Dicke model of 4 + 5 qubits

Qubits with Pauli matrices X, Y, Z form groups of N = 4 and 5, and Σₛ sums over group s. They couple to an untruncated mode through q = a + a† and yₛ = ΣₛXᵢ/√Nₛ. In units of a's quantum,
H = a†a + Σ₁Zᵢ + 2Σ₂Zᵢ + 0.3qy₁ + 0.3qy₂.
Enclose the ground energy E over all spin sectors, and ⟨q²⟩.

Bounds and percentage ranges are rounded outwards (lower ends down, upper ends up), and product states' energies are rounded up. Gaps and percentage errors come from the printed numbers.

With |A|² = A†A, a†a = |a − a†|²/4 + q²/4 − 1/2, so the commuting coordinates x = (q, y₁, y₂) have the potential xᵀKx/4, with K = [1, 0.6, 0.6; 0.6, 0, 0; 0.6, 0, 0]. The qubits' splittings are Δ = 2, 4. If each group were an oscillator (Holstein–Primakoff), the squared frequencies would be the eigenvalues of diag(1, 2, 4)(K + diag(0, 2, 4)), so z³ − 21z² + 81.84z − 46.72 = 0 and z ≈ 0.689, 4.22, 16.1. The unrounded roots estimate E as (Σ√z − 7)/2 − 14 ≈ −14.052527. A product state with ⟨X⟩ = 0, 0, and each mode in its best Gaussian state, gives E ≤ −14.00000. Ritz's method on 930 permutation-symmetric states about it gives E ≤ −14.05208, a gain of C ≈ 0.0521.

From below, subtract |A|²/4 for one operator A on each mode and each qubit, as if the ground state were a Gaussian in x.
For a: A = (a − a†) + 0.925q + 0.208y₁ + 0.123y₂. Its commutator leaves (0.925 − 1)/2 = −0.0375.
For a qubit of group 1: A = −icY + 1.423(X − y₁/√4) + (0.291q + 1.407y₁ − 0.006y₂)/√4. Its own X has the weight 1.423 + (1.407 − 1.423)/4 = 1.419, so c = 2/1.419 ≈ 1.40944 makes the commutator supply Z. In the sum over the group, Σ(X − y/√N)² = N − y² and its cross terms cancel, so the group costs 4(c² + 1.423²)/4 ≤ 4.01146.
For a qubit of group 2: A = −icY + 2.003(X − y₂/√5) + (0.244q − 0.009y₁ + 1.999y₂)/√5. Its own X has the weight 2.003 + (1.999 − 2.003)/5 = 2.0022, so c = 4/2.0022 ≈ 1.997802, and the cost is 5(c² + 2.003²)/4 ≤ 10.00403.
Let W's rows be the linear forms in x that end each A. What is left of K is
K + diag(0, 1.423², 2.003²) − WᵀW = [0.000158, 0.000359, 0.000215; 0.000359, 0.001935, 0.000849; 0.000215, 0.000849, 0.000843].
That is positive semidefinite, with the nonzero pivots 1.6e-4, 0.0011, 4.3e-4, so E ≥ −0.0375 − 4.01146 − 10.00403 = −14.05299.

With more digits, and with parts of W left out:
restriction | lower bound | gap/C | time
no x in the mode's A (adiabatic) | −14.501 | 8.6 | 10 ms
W diagonal | −14.758 | 14 | 10 ms
no q in the qubits' A | −14.192 | 2.7 | 10 ms
no y in the mode's A | −14.073 | 0.40 | 10 ms
no restriction | −14.05227 | 0.0036 | 10 ms
The oscillator estimate is too low by 0.49% to 0.86% of C.

Re-optimized squares give H + 0.01q² ≥ −14.04089 and H − 0.01q² ≥ −14.06397. Subtracting E ≤ −14.05208 and dividing shows 1.119 ≤ ⟨q²⟩ ≤ 1.189 in the ground state, where a's vacuum has 1.

With one thing changed, and C taken afresh in each row:
change | product state's ⟨X⟩ | its energy | oscillator estimate | E | gap/C
mode–qubit couplings × 0.25 | 0, 0 | −14.0000000 | −14.0030153 | [−14.0030150, −14.0030140] | 3.3e-4
× 0.5 | 0, 0 | −14.0000000 | −14.0122508 | [−14.0122389, −14.0122300] | 7.3e-4
× 0.75 | 0, 0 | −14.000000 | −14.028332 | [−14.028263, −14.028213] | 0.0018
× 1.5 | 0, 0 | −14.0000 | −14.1381 | [−14.1356, −14.1336] | 0.015
× 2 | 0.435, 0.211 | −14.024 | unstable | [−14.363, −14.325] | 0.13
each N × 4 | 0, 0 | −56.000000 | −56.052527 | [−56.052463, −56.052412] | 9.7e-4
each N × 20 | 0, 0 | −280.000000 | −280.052527 | [−280.052524, −280.052503] | 4.0e-4